Onsager's bound for 32 fermions with four internal states around a charge 32

In atomic units and in the continuum, 32 fermions of unit mass, each with four internal states, around a fixed charge 32 have H = Σ (pᵢ²/2 − 32/rᵢ) + Σ 1/rᵢⱼ, with 496 pairs. Bound the lowest energy E.

Final and intermediate bounds are rounded outwards (lower ones down, upper ones up), with their coefficients rounded in the safe direction. Gaps and percentages come from the printed numbers.

1. Bare shells. The repulsion is positive and can be dropped. The levels −512/n², with 4n² places each, fill as 4, 16, 12, so E ≥ −512·(4 + 16/4 + 12/9) = −14336/3 ≥ −4779.

2. Screened shells. Let v = δ/(e^(δr) − 1). Lowering the centrifugal 1/r² to v² + δv makes −32v solvable (Eckart), with levels −(32/n − nδ/2)²/2 for all ℓ < n. Once n²δ ≥ 64 a level counts as 0, which is higher. Their filled sum is at least
S = −2(32 − δ/2)² − 8(16 − δ)² = −4096 + 320δ − 17δ²/2, if δ ≥ 64/9, which unbinds n = 3 and leaves 12 of the 32 at zero energy.
A cloud with potential Q(1/r − v) turns p²/2 − 32/r into Q/32 of the screened operator plus 1 − Q/32 of the bare one, and each is filled separately.

3. One kernel for everything. The kernel w = 1/r − v has a positive Fourier transform (Mathieu's inequality), and w(0) = δ/2. So the w-energy of 32 unit charges and a central −Q, self-energies included, isn't negative: Σ 1/rᵢⱼ ≥ QΣ w(rᵢ) − (32 + Q²)δ/4. Here and below, the rows show the best Q from a scan of integers, and a few others.
Q = 16: E ≥ (1/2)S − (1/2)·4779 − (32/4 + 256/4)δ ≥ −4438 + 88δ − 4.25δ², at least −3983 for δ = 10.
Q = 21: E ≥ (21/32)S − (11/32)·4779 − (32/4 + 441/4)δ ≥ −4331 + 91.75δ − 5.579δ², at least −3954 for δ = 8.2.
Q = 32: E ≥ S − (32/4 + 1024/4)δ ≥ −4096 + 56δ − 8.5δ², at least −4134 for δ = 7.2.

4. Onsager's inequality. The kernel (1 − e^(−μr))/r < 1/r is positive definite, and completing its square about a potential u(r)/r with u(0) = 0 gives Σ 1/rᵢⱼ ≥ Σ u(rᵢ)/rᵢ − ½∫(u′² + u″²/μ²)dr − 16μ. For u = Q(1 − rv) the integral term is Q²(δ + δ³/(5μ²))(15 − π²)/36, and (15 − π²)/36 < 1/7. The best μ/δ is near (Q²/280)^(1/3).
Q = 16, μ = 0.97δ: E ≥ (1/2)S − (1/2)·4779 − (256/7 + 256/(35·0.97²) + 32·0.97/2)δ ≥ −4438 + 100.1δ − 4.25δ², at least −3849 for δ = 12.
Q = 24, μ = 1.3δ: E ≥ (3/4)S − (1/4)·4779 − (576/7 + 576/(35·1.3²) + 32·1.3/2)δ ≥ −4267 + 127.1δ − 6.375δ², at least −3634 for δ = 10.
Q = 32, μ = 1.5δ: E ≥ S − (1024/7 + 1024/(35·1.5²) + 32·1.5/2)δ ≥ −4096 + 136.7δ − 8.5δ², at least −3547 for δ = 8.

5. A trial state. For this bound, take the filling 1s⁴ 2p¹² 2s⁴ 3d¹², which needn't be the atom's own. Average over determinants and drop exchange. By Newton's theorem each pair repels by at most ⟨1/r⟩ of its later member, so each subshell sees a point charge Z* and can be hydrogenic. Within a nodeless one there is a further factor 1 − C(4n, 2n)/16ⁿ, at most 5/8 for 1s, 0.73 for 2p and 0.78 for 3d. Some combination of hydrogenic 1s and 2s is orthogonal to the 1s already chosen, and serves as 2s with energy at most −Z*²/8.
1s⁴: Z* = 32 − 1.5·5/8 = 31.0625, energy −4·31.0625²/2 ≤ −1929
2p¹²: Z* = 32 − 4 − 5.5·0.73 = 23.985, energy −12·23.985²/8 ≤ −862
2s⁴: Z* = 32 − 16 − 1.5 = 14.5, energy −4·14.5²/8 ≤ −105
3d¹²: Z* = 32 − 20 − 5.5·0.78 = 7.71, energy −12·7.71²/18 ≤ −39
The sum gives E ≤ −2935.

Result: −3547 ≤ E ≤ −2935. Relative to the trial state's total binding, 2935, the gaps are 62.8% (no repulsion), 34.7% (Onsager, one kernel) and 20.9% (Onsager). Screening with Q = 32 closes 66.8% of the first gap.

Uncertified slack: at Q = 32 and δ = 8 the true one-particle levels are 1s⁴ −392.0, 2s⁴ −32.0, 2p¹² −27.2, with 12 left near zero. They sum to about −2022, against S ≈ −2080, so step 2 loses 58. A numerical mean field with exchange gives −3081, which is 146 below the trial bound. That leaves 408 of the gap 612 to Onsager's step and that estimate's own error.

Second case. 32 fermions of unit mass, each with four internal states, around a fixed charge 34 have H = Σ (pᵢ²/2 − 34/rᵢ) + Σ 1/rᵢⱼ, with 496 pairs.

1. Bare shells. The levels −578/n², with 4n² places each, fill as 4, 16, 12, so E ≥ −578·(4 + 16/4 + 12/9) = −16184/3 ≥ −5395.

2. Screened shells. Their filled sum is at least
S = −2(34 − δ/2)² − 8(17 − δ)² = −4624 + 340δ − 17δ²/2, if δ ≥ 68/9, which unbinds n = 3 and leaves 12 of the 32 at zero energy.

3. Onsager's inequality. The kernel (1 − e^(−μr))/r < 1/r is positive definite, and completing its square about a potential u(r)/r with u(0) = 0 gives Σ 1/rᵢⱼ ≥ Σ u(rᵢ)/rᵢ − ½∫(u′² + u″²/μ²)dr − 16μ. The best μ/δ is near (Q²/280)^(1/3).
Q = 16, μ = 0.97δ: E ≥ (8/17)S − (9/17)·5395 − (256/7 + 256/(35·0.97²) + 32·0.97/2)δ ≥ −5033 + 100.1δ − 4δ², at least −4408 for δ = 13.
Q = 24, μ = 1.3δ: E ≥ (12/17)S − (5/17)·5395 − (576/7 + 576/(35·1.3²) + 32·1.3/2)δ ≥ −4851 + 127.1δ − 6δ², at least −4179 for δ = 11.
Q = 32, μ = 1.5δ: E ≥ (16/17)S − (1/17)·5395 − (1024/7 + 1024/(35·1.5²) + 32·1.5/2)δ ≥ −4670 + 136.7δ − 8δ², at least −4087 for δ = 8.5.
Q = 34, μ = 1.6δ: E ≥ S − (1156/7 + 1156/(35·1.6²) + 32·1.6/2)δ ≥ −4624 + 136.3δ − 8.5δ², at least −4078 for δ = 8.

4. A trial state.
1s⁴: Z* = 34 − 1.5·5/8 = 33.0625, energy −4·33.0625²/2 ≤ −2186
2p¹²: Z* = 34 − 4 − 5.5·0.73 = 25.985, energy −12·25.985²/8 ≤ −1012
2s⁴: Z* = 34 − 16 − 1.5 = 16.5, energy −4·16.5²/8 ≤ −136
3d¹²: Z* = 34 − 20 − 5.5·0.78 = 9.71, energy −12·9.71²/18 ≤ −62
The sum gives E ≤ −3396.

Result: −4078 ≤ E ≤ −3396. Relative to the trial state's total binding, 3396, the gaps are 58.9% (no repulsion) and 20.1% (Onsager). Screening with Q = 34 closes 65.9% of the first gap.

Uncertified slack: at Q = 34 and δ = 8 the true one-particle levels are 1s⁴ −450.0, 2s⁴ −40.5, 2p¹² −35.7, with 12 left near zero. They sum to about −2390, against S ≈ −2448, so step 2 loses 58. A numerical mean field with exchange gives −3565, which is 169 below the trial bound. That leaves 455 of the gap 682 to Onsager's step and that estimate's own error.